Squares of spin sums for a Heisenberg magnet on a bow tie

Site i has spin sᵢ and spin vector Sᵢ (ħ = 1). Enclose the lowest eigenvalue E₀ of
  (a) H = S₁·S₂ + S₁·S₃ + S₂·S₃ + S₃·S₄ + S₃·S₅ + S₄·S₅, with all spins 7/2
  (b) H = S₁·S₂ + S₁·S₃ + S₂·S₃ + S₃·S₄ + S₃·S₅ + S₄·S₅, with all spins 5/2
  (c) H = 2S₁·S₂ + S₁·S₃ + 3S₂·S₃ + S₃·S₄ + 3S₃·S₅ + 2S₄·S₅, with all spins 5/2

Bounds are rounded outwards (lower ones down, upper ones up). Percentages come from the rounded numbers as printed.

(a) Each Sᵢ² is a number, so any diagonal may be added to the matrix of couplings. The diagonal (1, 1, 2, 1, 1) makes it positive semidefinite:
  2H + S₁² + S₂² + 2S₃² + S₄² + S₅² = (S₁ + S₂ + S₃)² + (S₃ + S₄ + S₅)².
So E₀ ≥ −[63/4 + 63/4 + 2·(63/4) + 63/4 + 63/4]/2 = −189/4 = −47.25. Not every square can vanish:
  (S₁ + S₂ + S₃)² ≥ 3/4, as its spin is at least 1/2.
  (S₃ + S₄ + S₅)² ≥ 3/4, as its spin is at least 1/2.
This adds [3/4 + 3/4]/2, and E₀ ≥ −93/2 = −46.5.

For an upper bound, take coherent spins in a plane, with sites 1 to 5 at 0°, 240°, 120°, 240°, 0°. Each bond gives its coupling times sᵢsⱼ times a cosine. Leaving out any zeros, ⟨H⟩ = (49/4)·(−1/2) + (49/4)·(−1/2) + (49/4)·(−1/2) + (49/4)·(−1/2) + (49/4)·(−1/2) + (49/4)·(−1/2) = −147/4 = −36.75. For classical vectors of lengths sᵢ the same identity gives H ≥ −147/4, so this is a classical ground state.

Hence −46.5 ≤ E₀ ≤ −36.75, a gap of 27% of the trial energy's depth below the spectrum's mean (at 0). Numerically (uncertified) E₀ ≈ −44.0000, so the upper bound has 74% of the slack.

(b) The diagonal (1, 1, 2, 1, 1) makes the couplings positive semidefinite:
  2H + S₁² + S₂² + 2S₃² + S₄² + S₅² = (S₁ + S₂ + S₃)² + (S₃ + S₄ + S₅)².
So E₀ ≥ −[35/4 + 35/4 + 2·(35/4) + 35/4 + 35/4]/2 = −105/4 = −26.25. Also
  (S₁ + S₂ + S₃)² ≥ 3/4, as its spin is at least 1/2.
  (S₃ + S₄ + S₅)² ≥ 3/4, as its spin is at least 1/2.
This adds [3/4 + 3/4]/2, and E₀ ≥ −51/2 = −25.5.

For an upper bound, take coherent spins in a plane, with sites 1 to 5 at 0°, 240°, 120°, 240°, 0°. Then ⟨H⟩ = (25/4)·(−1/2) + (25/4)·(−1/2) + (25/4)·(−1/2) + (25/4)·(−1/2) + (25/4)·(−1/2) + (25/4)·(−1/2) = −75/4 = −18.75. For classical vectors the same identity gives H ≥ −75/4, so this is a classical ground state.

Hence −25.5 ≤ E₀ ≤ −18.75, a gap of 36% of the trial energy's depth below the spectrum's mean (at 0). Numerically E₀ ≈ −24.0000, so the upper bound has 78% of the slack.

(c) The diagonal (1, 5, 4, 1, 5) makes the couplings positive semidefinite:
  2H + S₁² + 5S₂² + 4S₃² + S₄² + 5S₅² = (S₁ + 2S₂ + S₃)² + (S₂ + S₃)² + (S₃ + S₄ + 2S₅)² + (S₃ + S₅)².
So E₀ ≥ −[35/4 + 5·(35/4) + 4·(35/4) + 35/4 + 5·(35/4)]/2 = −70. Also
  (S₁ + 2S₂ + S₃)² ≥ 5. With A = S₁ + S₃ and B = S₂ it equals 2(A + B)² − A² + 2B², which is least when A + B, A and B have the spins 3/2, 4 and 5/2.
  (S₃ + S₄ + 2S₅)² ≥ 5. With A = S₃ + S₄ and B = S₅ it equals 2(A + B)² − A² + 2B², which is least when the spins are 3/2, 4 and 5/2.
This adds [5 + 5]/2, and E₀ ≥ −65.

For an upper bound, take coherent spins in a plane, with sites 1 to 5 at 0°, 180°, 0°, 0°, 180°. Then ⟨H⟩ = (25/2)·(−1) + 25/4 + (75/4)·(−1) + 25/4 + (75/4)·(−1) + (25/2)·(−1) = −50. For classical vectors the same identity gives H ≥ −50, so this is a classical ground state.

To do better, take the state with
  S₂ + S₅ (spin 5) and S₁ + S₃ + S₄ (spin 15/2) coupled to spin 5/2 up, with scalar product −85/2 and ⟨S₁ᶻ⟩ = ⟨S₃ᶻ⟩ = ⟨S₄ᶻ⟩ = 85/42, ⟨S₂ᶻ⟩ = ⟨S₅ᶻ⟩ = −25/14
In a group of sites at its largest spin p, Sᵢ acts as sᵢ/p times the group's spin, and an inner bond gives sᵢsⱼ. The moments follow from a rule: if spins p and q are coupled to total spin S with Sᶻ = S, the first has the mean z component [S(S+1) + p(p+1) − q(q+1)]/(2S + 2). This gives ⟨H⟩ = 2·(−85/12) + 25/4 + 3·(−85/12) + 25/4 + 3·(−85/12) + 2·(−85/12) = −175/3 ≤ −58.3333.

Hence −65 ≤ E₀ ≤ −58.3333, a gap of 11% of the trial energy's depth below the spectrum's mean (at 0). Numerically E₀ ≈ −61.8630, so the upper bound has 53% of the slack.